Delsarte–Yudin and Cohn–Woo three-point bounds for 33 axes on ℝP⁷ with the Riesz repulsion 1/√r

N = 33 undirected axes in ℝ⁸ act as classical particles. Two at an angle θ have the distance r = sin θ. The energy E sums 1/√r over all 528 pairs, and E₀ is its minimum.

Bounds are rounded outwards (lower ones down, upper ones up). The percentages that pairs and triples leave or close come from the printed bounds.

With t = cos²θ, a pair has f(t) = 1/(1 − t)^(1/4). The zonal polynomials of ℝP⁷ are P₁ = (8t − 1)/7, P₂ = (40t² − 20t + 1)/21, P₃ = (896t³ − 840t² + 180t − 5)/231, P₄ = (3840t⁴ − 5376t³ + 2240t² − 280t + 5)/429, … By the addition theorem, each structure factor S_k = 1 + (2/33) Σ_pairs P_k(t) is a sum of squares. For h = Σ c_k P_k,
E = 544.5 c₀ − 16.5 h(1) + Σ_pairs (f − h) + 16.5 Σ_(k≥1) c_k S_k,
so E₀ ≥ 544.5 c₀ − 16.5 h(1) if h ≤ f and c₁, c₂, … ≥ 0.

Where should h touch f? The uniform moments are ⟨t^j⟩ = 1/8, 3/80, … If S₁ to S_m vanished, a particle's 32 partners would have Σ t^j = 33⟨t^j⟩ − 1 = 25/8, 19/80, … up to j = m. Rule m, the Gauss or Radau quadrature for these sums, puts w partners at each root t of a polynomial. As f's derivatives are nonnegative, its Hermite interpolant there is an h ≤ f. Each has c_k ≥ 0, and proves E₀ ≥ 16.5 Σ w f. The last column is the rule's own 1 + Σ w P_(m+1)(t), which no real configuration can make negative. All entries are calculated from the unrounded t and w.
m | polynomial | t (w) | f(t) | lower bound | S_(m+1)
1 | 256t − 25 | 0.098 (32) | 1.026 | 541.740 | 0.13
At m = 2 the rule needs w = −9.1 at t = 0. Rule 1 has S₃ = 1.7, S₄ = 0.58, S₅ = 1.2, S₆ = 1.0, S₇ = 0.93, and nothing negative up to k = 12, so by duality those degrees add nothing.

The tangent at t = 0.1 is, to 6 decimals,
h = 1.02669 + 0.285192(t − 0.1)
= 0.998171 + 0.285192t
= 1.03382 + 0.249543 P₁.
Here f − h = (t − 0.1)² f⁽²⁾(ξ)/2 ≥ 0, h(1) = 1.283363 and E₀ ≥ 541.73.

Rule 1 needs equiangular axes with Σ_z (x·z)(z·y) = (33/8) x·y. Among the 31 triangles on a pair, positive minus negative products of cosines would number (17/8)/√t = 6.8, so 18.9 would be positive, which isn't an integer. About one particle, each of its partners would see others at azimuthal cosines 0.238 (×18.9), −0.455 (×12.1), so (from the unrounded values) their structure factors on S⁶ would start 0, 0, 0.18, 0.11, 2.05, 1.63.

For three distinct particles x, y, z let u = x·y, v = x·z, p = y·z − uv and q = (1 − u²)(1 − v²). The zonal polynomials of the azimuths about x become Q₀ = 1, Q₁ = p, Q₂ = (7p² − q)/6, Q₃ = (3p³ − pq)/2, Q₄ = (33p⁴ − 18p²q + q²)/16, Q₅ = (143p⁵ − 110p³q + 15pq²)/48, … Averaged over triples, for i, j of the parity of k, M_k[i, j] = 31⟨u^i v^j Q_k⟩ + ⟨u^(i+j) (1 − u²)^k⟩ is positive semidefinite, by the same addition theorem, and the Gram determinant requires q ≥ p². A semidefinite program adds this up to total degree D, and interval arithmetic verifies its bound.
D | moments | nearest shells t (w) with w > 0.06, uncertified | lower bound | seconds
8 | 14 | 0.1 (32) | no gain | 0.2
12 | 33 | 0.1 (32) | no gain | 0.1
16 | 63 | 0.1 (32) | no gain | 0.5
20 | 107 | 0.1 (32) | no gain | 2.9

The best of 1000 numerical descents has, numerically, 2 kinds of site (24 + 9). Its pairs lie at t = 0.058 (×72), 0.078 (×72), 0.081 (×108), 0.088 (×18), 0.108 (×144), 0.110 (×36), 0.124 (×18), 0.147 (×36), 0.182 (×24), where f = 1.015, 1.021, 1.021, 1.023, 1.029, 1.030, 1.034, 1.041, 1.052 (at the unrounded t). Its verified energy gives 541.740 ≤ E₀ ≤ 541.849. Random positions average 549.423, so the correlation energy (the amount that the upper bound saves) is 7.574. Pairs alone leave 1.4% of the correlation energy. Triples close 0% of that at D = 8, 0% at D = 12, 0% at D = 16 and 0% at D = 20, leaving 1.4%.